Onsager's bound for Am

In atomic units and in the continuum, 95 electrons around a fixed charge 95 have H = Σ (pᵢ²/2 − 95/rᵢ) + Σ 1/rᵢⱼ, with 4465 pairs. Bound the lowest energy E.

Final and intermediate bounds are rounded outwards (lower ones down, upper ones up), with their coefficients rounded in the safe direction. Gaps and percentages come from the printed numbers.

1. Bare shells. The repulsion is positive and can be dropped. The levels −9025/(2n²), with 2n² places each, fill as 2, 8, 18, 32, 35, so E ≥ −(9025/2)·(2 + 8/4 + 18/9 + 32/16 + 35/25) = −84835/2 ≥ −42420.

2. Screened shells. Let v = δ/(e^(δr) − 1). Lowering the centrifugal 1/r² to v² + δv makes −95v solvable (Eckart), with levels −(95/n − nδ/2)²/2 for all ℓ < n. Once n²δ ≥ 190 a level counts as 0, which is higher. Their filled sum is at least
S = −(95 − δ/2)² − 4(95/2 − δ)² − 9(95/3 − 3δ/2)² − 16(95/4 − 2δ)² = −36100 + 2850δ − 177δ²/2, if δ ≥ 7.6, which unbinds n = 5 and leaves 35 of the 95 at zero energy.
A cloud with potential Q(1/r − v) turns p²/2 − 95/r into Q/95 of the screened operator plus 1 − Q/95 of the bare one, and each is filled separately.

3. Onsager's inequality. The kernel (1 − e^(−μr))/r < 1/r is positive definite, and completing its square about a potential u(r)/r with u(0) = 0 gives Σ 1/rᵢⱼ ≥ Σ u(rᵢ)/rᵢ − ½∫(u′² + u″²/μ²)dr − 95μ/2. For u = Q(1 − rv) the integral term is Q²(δ + δ³/(5μ²))(15 − π²)/36, and (15 − π²)/36 < 1/7. The best μ/δ is near (4Q²/3325)^(1/3). The rows show the best Q from a scan of integers, and a few others.
Q = 47, μ = 1.4δ: E ≥ (47/95)S − (48/95)·42420 − (2209/7 + 2209/(35·1.4²) + 95·1.4/2)δ ≥ −39300 + 995.7δ − 43.79δ², at least −33650 for δ = 11.
Q = 71, μ = 1.8δ: E ≥ (71/95)S − (24/95)·42420 − (5041/7 + 5041/(35·1.8²) + 95·1.8/2)δ ≥ −37700 + 1279δ − 66.15δ², at least −31520 for δ = 9.7.
Q = 95, μ = 2.2δ: E ≥ S − (9025/7 + 9025/(35·2.2²) + 95·2.2/2)δ ≥ −36100 + 1402δ − 88.5δ², at least −30550 for δ = 7.9.

4. A trial state. For this bound, take the filling 1s² 2p⁶ 2s² 3d¹⁰ 3s² 3p⁶ 4f¹⁴ 4s² 4p⁶ 4d¹⁰ 5g¹⁸ 5s² 5p⁶ 5d⁹, which needn't be the atom's own. Average over determinants and drop exchange. By Newton's theorem each pair repels by at most ⟨1/r⟩ of its later member, so each subshell sees a point charge Z* and can be hydrogenic. Within a nodeless one there is a further factor 1 − C(4n, 2n)/16ⁿ, at most 5/8 for 1s, 0.73 for 2p, 0.78 for 3d, 0.81 for 4f and 0.83 for 5g. Some combination of hydrogenic 3d, 4d and 5d is orthogonal to the 3d and 4d already chosen, and serves as 5d with energy at most −Z*²/50; likewise for 2s, 3s, 3p, 4s, 4p, 4d, 5s and 5p.
1s²: Z* = 95 − 5/16 = 94.6875, energy −2·94.6875²/2 ≤ −8965
2p⁶: Z* = 95 − 2 − 2.5·0.73 = 91.175, energy −6·91.175²/8 ≤ −6234
2s²: Z* = 95 − 8 − 0.5 = 86.5, energy −2·86.5²/8 ≤ −1870
3d¹⁰: Z* = 95 − 10 − 4.5·0.78 = 81.49, energy −10·81.49²/18 ≤ −3689
3s²: Z* = 95 − 20 − 0.5 = 74.5, energy −2·74.5²/18 ≤ −616
3p⁶: Z* = 95 − 22 − 2.5 = 70.5, energy −6·70.5²/18 ≤ −1656
4f¹⁴: Z* = 95 − 28 − 6.5·0.81 = 61.735, energy −14·61.735²/32 ≤ −1667
4s²: Z* = 95 − 42 − 0.5 = 52.5, energy −2·52.5²/32 ≤ −172
4p⁶: Z* = 95 − 44 − 2.5 = 48.5, energy −6·48.5²/32 ≤ −441
4d¹⁰: Z* = 95 − 50 − 4.5 = 40.5, energy −10·40.5²/32 ≤ −512
5g¹⁸: Z* = 95 − 60 − 8.5·0.83 = 27.945, energy −18·27.945²/50 ≤ −281
5s²: Z* = 95 − 78 − 0.5 = 16.5, energy −2·16.5²/50 ≤ −10
5p⁶: Z* = 95 − 80 − 2.5 = 12.5, energy −6·12.5²/50 ≤ −18
5d⁹: Z* = 95 − 86 − 4 = 5, energy −9·5²/50 = −4.5
The sum is −26135.5, and rounding up, E ≤ −26130.

Result: −30550 ≤ E ≤ −26130. Relative to the trial state's total binding, 26130, the gaps are 62.3% (no repulsion) and 16.9% (Onsager). Screening with Q = 95 closes 72.9% of the first gap.

Uncertified slack: at Q = 95 and δ = 7.9 the true one-particle levels are 1s² −4145, 2s² −784, 2p⁶ −779, 3s² −196, 3p⁶ −191, 3d¹⁰ −181, 4s² −32, 4p⁶ −28, 4d¹⁰ −19, 4f¹⁴ −5.9, with 35 left near zero. They sum to about −18385, against S ≈ −19108, so step 2 loses 723. A numerical mean field with exchange gives −27696, which is 1566 below the trial bound. That leaves 2131 of the gap 4420 to Onsager's step and that estimate's own error.